An exciton in a polarizable monolayer in a magnetic field

The Rytova–Keldysh attraction with screening length r₀ = 10 is v = ∫₀^∞ e^(−t) dt/√(r² + 100t²). In excitonic units the relative motion in the continuum plane has H = −½∇² + V, with V = −v + 0.0000125r² for equal masses and zero pseudomomentum in a field B = 0.01. Enclose E, the lowest level with angular momentum m = 3.

Bounds are rounded outwards (lower ones down, upper ones up), and coefficients so as to lower each tangent and raise the parabola. Gaps and percentages come from the printed numbers.

On radial functions, with measure r dr, H = −½(d²/dr² + (1/r)d/dr) + 4.5/r² + V. Near 0, v ≈ 0.1 ln(11.23/r) + 0.01r, and far out v ≈ 1/r − 100/r³. Since V ≥ −1/r, the Coulomb level with no nodes, n = 7/2, gives E ≥ −1²/(2·3.5²) = −2/49. V is convex in 1/r, so it lies above its tangent at r = 16, −0.00105 − 0.778/r. Hence E ≥ −0.00105 − 0.778²/(2·3.5²) ≥ −0.02576. V is concave in r², so it lies below the parabola −0.0677 + 0.00007322r² that touches at r = 18. Its frequency is ω = √0.00014644, so E ≤ −0.0677 + 4ω ≤ −0.0192.

The positive function ψ = r³ (r + 35)^(11.9) exp(−0.45r) has
  Hψ/ψ = V − 0.10125 + 0.385/r + 6.545/(r + 35) − 64.855/(r + 35)².
Interval arithmetic shows that this exceeds −0.0236 everywhere, so by Barta's theorem E does too.
Some values, each from the unrounded v:
r | r·v | V | tangent | parabola | Hψ/ψ
0.5 | 0.158 | −0.316 | −1.56 | −0.0677 | 0.486
2 | 0.379 | −0.190 | −0.390 | −0.0674 | 0.0311
4 | 0.538 | −0.134 | −0.196 | −0.0665 | −0.0141
9 | 0.731 | −0.0803 | −0.0875 | −0.0618 | −0.0235
10 | 0.755 | −0.0742 | −0.0789 | −0.0604 | −0.0235
20 | 0.881 | −0.0391 | −0.0400 | −0.0384 | −0.0235
30 | 0.930 | −0.0198 | −0.0270 | −0.00180 | −0.0228
40 | 0.955 | −0.00387 | −0.0205 | 0.0495 | −0.0198
90 | 0.989 | 0.0903 | −0.00969 | 0.525 | 0.0415

Temple's E ≥ ⟨H⟩ − variance/(ρ − ⟨H⟩) needs a floor ρ under all but one level of m = 3. The tangent at r = 21, with n = 9/2, gives 0.0099 − 0.9804²/(2·4.5²) ≥ −0.01384. That is used as ρ. The trial φ = r³ (1 + 0.26r)exp(−0.26r) has Hφ = r³ (0.2704 − 0.008788r)exp(−0.26r) + Vφ, so ⟨H⟩ ≈ 0.02253 − 0.05049 + 0.00475 = −0.02321, the first term being kinetic, with variance 3.99e-6. Subtracting 3.99e-6/0.00937 gives E ≥ −0.02364.

Lehmann's and Ritz's bounds from r³ (1 + αr)exp(−αr), with a geometric sequence of α chosen afresh in each row. The moments (uncertified) are Ritz's, and the variance is that of the mixture with the highest Temple bound. Gaps are relative to the last ⟨v⟩.
functions | first α | ratio | ⟨r⟩ | ⟨v⟩ | variance | lower | upper | gap/⟨v⟩ | seconds, given the α
1 | 0.26 | – | 18.5 | 0.0505 | 4.0e-6 | −0.02364 | −0.02321 | 0.0082 | 0.004
2 | 0.2 | 1.3 | 17.4 | 0.0527 | 1.1e-6 | −0.02351 | −0.02339 | 0.0023 | 0.005
3 | 0.17 | 1.2 | 17.5 | 0.0526 | 4.2e-7 | −0.023450 | −0.023408 | 8.0e-4 | 0.007
5 | 0.2 | 1.2 | 17.5 | 0.0524 | 2.3e-8 | −0.0234189 | −0.0234166 | 4.4e-5 | 0.01
8 | 0.2 | 1.2 | 17.5 | 0.0524 | 1.5e-9 | −0.02341699 | −0.02341683 | 3.1e-6 | 0.01
12 | 0.09 | 1.2 | 17.5 | 0.0524 | 7.1e-11 | −0.0234168612 | −0.0234168538 | 1.4e-7 | 0.02

So −0.0234168612 ≤ E ≤ −0.0234168538. Half of the variance comes from r < 32 with one function, and from r < 55 with 12. Relative to ⟨v⟩, the earlier lower bounds fall short of the best upper one by 33% (Coulomb), 4.5% (tangent) and 0.35% (Barta).

Varying B:
B | tangent | parabola | lower | upper
0.0035 | −0.02874 | −0.0234 | −0.027485 | −0.027484
0.007 | −0.02746 | −0.0215 | −0.025663 | −0.025662
0.01 | −0.02576 | −0.0192 | −0.023417 | −0.023416
0.014 | −0.02293 | −0.0155 | −0.019720 | −0.019719
0.028 | −0.00974 | 0.0014 | −0.003032 | −0.003031